A band-filling lower bound for the attractive Hubbard model on the square bilayer at n = 1/3

Spin-½ electrons move on an infinite two-dimensional lattice with sites A and B in each cell. Each cell's bonds, with the far end's cell offset in brackets, are of two types:
  α: A–A(1,0), B–B(1,0), A–A(0,1), B–B(0,1), with t = 1
  β (between the layers): A–B, with t = 0.5
Each site has five bonds.

  H = −Σ_bonds t T_ij + Σ_sites U d_i,

with T_ij = Σ_σ (c†_iσ c_jσ + h.c.), n_i = n_i↑ + n_i↓ and d_i = n_i↑ n_i↓. Here U = −3. There are n = 1/3 electrons per site, or 2/3 per cell, and e is the ground-state energy per site. How well does Pauli's principle for the Hubbard operators bound e?

Bounds are rounded outwards (lower ones down, upper ones up). Gaps and percentages come from the printed numbers.

All sites are equivalent, so a ground state averaged over lattice symmetries and spin rotations has ⟨n_iσ⟩ = 1/6. Split c_σ into ξ_σ = c_σ(1 − n_−σ) and η_σ = c_σ n_−σ. Their mean anticommutators are 5/6 and 1/6, with no cross term. On a site Σ_σ η†η = 2d and ξ†η = 0, so for any μ and λ, H − μN is a quadratic form in (ξ, η). Each level ε of the hopping matrix gives it the block [[ε − μ, ε − λ], [ε − λ, ε − μ − 1.5]]. Since 0 ≤ A†A ≤ {A, A†} for any sum A of these operators, the matching block of occupations lies between 0 and diag(5/6, 1/6). Its least energy f is the sum of the negative eigenvalues of that diagonal matrix times the form's block. They solve E² − τE + D = 0, with τ the product's trace and D its determinant. With both spins,
  e ≥ (1/3)μ + 2 avg f(ε),
where avg is the mean over the levels.

At wave vector k the levels solve ε² + (4 cos k₁ + 4 cos k₂)ε + 3.75 + 2 cos 2k₁ + 4 cos(k₁ + k₂) + 4 cos(k₁ − k₂) + 2 cos 2k₂ = 0. Let w sum the products of t over the walks of j steps from A to each site. By j:
    1: 1 on A(−1,0), A(0,−1), A(0,1), A(1,0); 0.5 on B. Σw² = 4.25.
    2: 4.25 on A; 2 on A(−1,−1), A(−1,1), A(1,−1), A(1,1); 1 on A(−2,0), B(−1,0), A(0,−2), B(0,−1), B(0,1), A(0,2), B(1,0), A(2,0). Σw² = 42.0625.
    3: 9.75 on 4 sites; 6.125 on B; 3 on 12 sites; 1.5 on 4 sites; 1 on 4 sites. Σw² ≈ 538.77.
    4: 42.0625 on A; 27 on 4 sites; 18.5 on 4 sites; 17.5 on 4 sites; 6 on 12 sites; 4 on 8 sites; 2 on 4 sites; 1 on 4 sites. Σw² ≈ 7859.3.
The moment M_j = avg ε^j is (−1)^j w at the start, and M_2j = Σw². So M_2 = 4.25, M_4 = 42.0625, M_6 ≈ 538.77 and M_8 ≈ 7859.3, and odd ones vanish. Numbers marked ≈ are rounded from exact fractions, which the later steps use.

A site's |t| add up to 4.5, so x = ε/4.5 lies in [−1, 1], and any polynomial p(x) ≤ f there gives a bound. It suffices that p ≤ 0, p ≤ τ and p² − τp + D ≥ 0, which exact root isolation confirms. The mean of x^j is M_j/4.5^j, shown rounded where it is long.
  μ = −3.5, λ = −2.7: τ = ε + 3.25, D = (1/72)ε − 29/720, p = −0.883x² + 0.394x − 0.051, and −7/6 + 2(−0.051 − 0.883 × 17/81) gives e ≥ −1.6394.
  μ = −2.8, λ = −1.8: τ = ε + 2.55, D = (5/72)ε + 1/18, p = −0.999x⁴ + 1.254x³ − 0.333x² − 0.038x − 0.001, and −14/15 + 2(−0.001 − 0.333 × 17/81 − 0.999 × 0.10258) gives e ≥ −1.2801.
  μ = −2.6, λ = −1.6: τ = ε + 2.35, D = (5/72)ε + 1/24, p = 1.453x⁶ − 0.689x⁵ − 2.398x⁴ + 1.902x³ − 0.185x² − 0.078x − 0.006, and −13/15 + 2(−0.006 − 0.185 × 17/81 − 2.398 × 0.10258 + 1.453 × 0.064882) gives e ≥ −1.2598.
For the last, with each entry rounded from its exact value:
ε | τ | D | roots | f | p
−4.5 | −2.150 | −0.271 | −2.269, 0.119 | −2.269 | −2.271
−3.375 | −1.025 | −0.193 | −1.187, 0.162 | −1.187 | −1.191
−2.25 | 0.100 | −0.115 | −0.292, 0.392 | −0.292 | −0.357
−1.125 | 1.225 | −0.036 | −0.029, 1.254 | −0.029 | −0.036
0 | 2.350 | 0.042 | 0.018, 2.332 | 0 | −0.006
1.125 | 3.475 | 0.120 | 0.035, 3.440 | 0 | −0.017
2.25 | 4.600 | 0.198 | 0.043, 4.557 | 0 | −0.002
3.375 | 5.725 | 0.276 | 0.049, 5.676 | 0 | −0.030
4.5 | 6.850 | 0.354 | 0.052, 6.798 | 0 | −0.001

Upper bounds come from trial states. Uncorrelated sites, filled at random so as to minimize just the on-site terms, have energy −0.5. A BCS state (on-site pair amplitudes up to 0.13) gives e ≤ −1.1322. Separate strips holding 4/5 of the bonds, in matrix-product states of bond dimension 50, give e ≤ −1.0259. A gap is the distance from a lower bound to −1.1322, relative to the energy −0.5 + 1.1322 = 0.6322 gained over the uncorrelated sites.

Higher degrees use longer walks:
highest degree allowed | μ | λ | lower bound | gap | seconds
2 | −3.5 | −2.7 | −1.6394 | 80% | 0.2
4 | −2.8 | −1.8 | −1.2801 | 23% | 0.2
6 | −2.6 | −1.6 | −1.2598 | 20% | 0.2
8 | −2.73 | −1.87 | −1.2374 | 17% | 0.2
12 | −2.6 | −1.72 | −1.2236 | 14% | 0.3
16 | −2.62 | −1.72 | −1.2197 | 14% | 0.4
24 | −2.61 | −1.73 | −1.2179 | 14% | 0.6

Bounding the two parts of H separately gives −1.0478 for the free band (at degree 24) and −0.5 for the on-site term, or −1.5478 together, a gap of 66%. The table's last row closes 79% of that. With λ = μ, so that no multiple of ξ†η = 0 is added to H − μ Σ c†c, degree 24 gives −1.4857 in place of −1.2179.

Anderson's bound instead spreads one cell of H − μN over equivalent terms of an operator h on the sites A01 A10 A11 B11 A12 A21, numbered from 1, and takes its lowest level over all particle numbers. Sites are named by position, so B10 is site B of cell (1,0). The best weights, at μ = −3.64, round to
  h = −4(T_13 + T_23 + T_35 + T_36)/4 − 0.5 T_34 − 2.18(d_1 + d_2 + d_5 + d_6)/4 − 3.64 d_3 − 0.18 d_4 + 2.48(n_1 + n_2 + n_5 + n_6)/4 + 4.75 n_3 + 0.05 n_4.
With 0, 1, 2, … electrons the lowest levels are about 0.00, −0.30, −0.787, −0.72, −0.781, −0.30, −0.18, 0.31, 0.43, 0.96, 1.05, 5.85, 8.56. The proved minimum gives e ≥ [−0.7872 − 3.64 × 2/3]/2 ≥ −1.6070.
Below, U varies, and new upper bounds are from mean-field states.
U | separate parts | degree 24 | cluster | upper bound
−0.75 | −1.1728 | −1.0741 | −1.5222 | −1.0609
−1.5 | −1.2978 | −1.1121 | −1.5471 | −1.0817
−3 | −1.5478 | −1.2179 | −1.6070 | −1.1322
−6 | −2.0478 | −1.5145 | −1.7797 | −1.3552
−12 | −3.0478 | −2.2981 | −2.3854 | −2.1836
The cluster never beats the degree-24 bound here.

Result: −1.2179 ≤ e ≤ −1.1322, a gap of 14%. The lower bound comes from band filling at degree 24, by a separate certificate that is not shown.